11 to 140 fermions held together by a Gaussian well

N identical fermions move in the three-dimensional continuum at zero total momentum, with H = Σpᵢ²/2m + Σv(rᵢⱼ) over all pairs and v(r) = −20 exp(−r²). Units are ħ = m = 1. They have four spin states. Bound the bottom E of the spectrum when these hold 3 + 3 + 3 + 2, 4 + 4 + 4 + 4, 6 + 6 + 6 + 5 or 35 + 35 + 35 + 35 particles.

Bounds are rounded outwards (lower ones down, upper ones up), with each boson energy in the summary rounded up. Gaps come from the printed numbers.

Pairs. At zero total momentum H is the sum over pairs of ap² + v with a = 2/N (Hall–Post), so an even pair is above that operator's lowest even level, and an odd pair above its lowest odd one (0 if there is none). Even pairs outnumber odd ones by at most Σ(column − row) over the Young diagram whose columns are the spin populations.
Stars. H is also half the sum, over each choice of a central particle, of the others moving independently around it in ap² + v with a = 1/(N − 1) (Lévy-Leblond). They must fill its levels by Pauli's rule. Let Fₙ be the sum of the lowest n states; labels such as 1p count the levels within a partial wave. A spin state with n particles then contributes [(N − n)Fₙ + nFₙ₋₁]/2.
Upper bounds come from determinants of oscillator orbitals, the lowest being exp(−r²/2s), filled in the order x, y, z, xx, xy, xz, yy, …. With Q quanta, their internal kinetic energy is (Q + (3/2)(N − 1))/2s, and their potential energy is a sum of Talmi integrals Iₖ, the means of v in the densities r²ᵏ exp(−r²/2s). As v is concave in r², any tangent α + λr² lies above it, and that solvable problem bounds E from the same side (envelope theory).

N = 3 + 3 + 3 + 2. At a = 2/11 the even and odd levels are at least −14.63 and −11.30. The diagram gives 5, so at least 25 of the 55 pairs are odd, and E ≥ 30 × (−14.63) + 25 × (−11.30) ≥ −721.4. At a = 1/10 the lowest states are at or above −15.95 (1s) and −13.38 (1p ×3), so E ≥ 12 F₃ + 9 F₂ + F₁ = 12 × (−42.71) + 9 × (−29.33) + 1 × (−15.95) ≥ −792.5. The determinant has Q = 7 and ⟨H⟩ = 11/s + (51/2)I₀ + (41/2)I₁ + 9I₂. At s = 0.0574, I₀, I₁, … ≈ −16.9916, −15.2418, −13.6723, so ⟨H⟩ ≈ 191.64 − 868.79 and E ≤ −677.1. The tangent at r = 0.486 has α ≈ −19.523 and λ ≈ 15.793, so E ≤ 55α + 22√(22λ) ≤ −663.6.

N = 4 + 4 + 4 + 4. At a = 1/8 the even and odd levels are at least −15.50 and −12.66. The diagram gives 0, so at least 60 of the 120 pairs are odd, and E ≥ 60 × (−15.50) + 60 × (−12.66) ≥ −1690. At a = 1/15 the lowest states are at or above −16.67 (1s) and −14.53 (1p ×3), so E ≥ 24 F₄ + 8 F₃ = 24 × (−60.26) + 8 × (−45.73) ≥ −1813. The determinant has Q = 12 and ⟨H⟩ = 17.25/s + (93/2)I₀ + 51I₁ + (45/2)I₂. At s = 0.0462, I₀, I₁, … ≈ −17.517, −16.035, −14.679, so ⟨H⟩ ≈ 373.4 − 1962.6 and E ≤ −1589. The tangent at r = 0.448 has α ≈ −19.65 and λ ≈ 16.36, so E ≤ 120α + 34.5√(32λ) ≤ −1568.

N = 6 + 6 + 6 + 5. At a = 2/23 the even and odd levels are at least −16.21 and −13.80. The diagram gives −22, so on average at least 137.5 of the 253 pairs are odd, and E ≥ 115.5 × (−16.21) + 137.5 × (−13.80) ≥ −3770. At a = 1/22 the lowest states are at or above −17.23 (1s), −15.44 (1p ×3), −13.77 (2s) and −13.70 (1d ×5), so E ≥ 25.5 F₆ + 18 F₅ + 2.5 F₄ = 25.5 × (−91.02) + 18 × (−77.32) + 2.5 × (−63.55) ≥ −3872. The determinant has Q = 26 and ⟨H⟩ = 29.5/s + (627/8)I₀ + (843/8)I₁ + (239/8)I₂ + (189/8)I₃ + (63/4)I₄. At s = 0.0384, I₀, I₁, … ≈ −17.89894, −16.62235, −15.43680, −14.33581, −13.31335, so ⟨H⟩ ≈ 768.2 − 4164.0 and E ≤ −3395. The tangent at r = 0.442 has α ≈ −19.665 and λ ≈ 16.451, so E ≤ 253α + 59√(46λ) ≤ −3352.

N = 35 + 35 + 35 + 35. At a = 1/70 the even and odd levels are at least −18.43 and −17.40. The diagram gives −2170, so at least 5950 of the 9730 pairs are odd, and E ≥ 3780 × (−18.43) + 5950 × (−17.40) ≥ −173196. At a = 1/139 the lowest states are at or above −18.88 (1s), −18.14 (1p ×3), −17.42 (2s), −17.41 (1d ×5), −16.70 (2p ×3), −16.68 (1f ×7), −16.00 (3s), −15.99 (2d ×5) and −15.96 (1g ×9), so E ≥ 210 F₃₅ + 70 F₃₄ = 210 × (−584.22) + 70 × (−568.26) ≥ −162465. The determinant has Q = 420 and ⟨H⟩ = 314.25/s + ⟨V⟩. At s = 0.0147, ⟨H⟩ ≈ 21378 − 171121 and E ≤ −149743. The tangent at r = 0.359 has α ≈ −19.8475 and λ ≈ 17.5816, so E ≤ 9730α + 628.5√(280λ) ≤ −149018.

Summary. The first bound puts every pair in the even level. The gap is between the best lower bound and the upper one, relative to the size of the lower bound.
N | no Pauli rule | parity | stars | upper bound | gap
3 + 3 + 3 + 2 | −804.7 | −721.4 | −792.5 | −677.1 | 6.1% (parity)
4 + 4 + 4 + 4 | −1860 | −1690 | −1813 | −1589 | 6.0% (parity)
6 + 6 + 6 + 5 | −4102 | −3770 | −3872 | −3395 | 9.9% (parity)
35 + 35 + 35 + 35 | −179324 | −173196 | −162465 | −149743 | 7.8% (stars)
Subtracting the energy of a Gaussian state of as many bosons proves that antisymmetry costs at least −721.4 + 804.2 = 82.8 for N = 11, −1690 + 1859 = 169 for N = 16, −3770 + 4100 = 330 for N = 23 and −162465 + 179258 = 16793 for N = 140.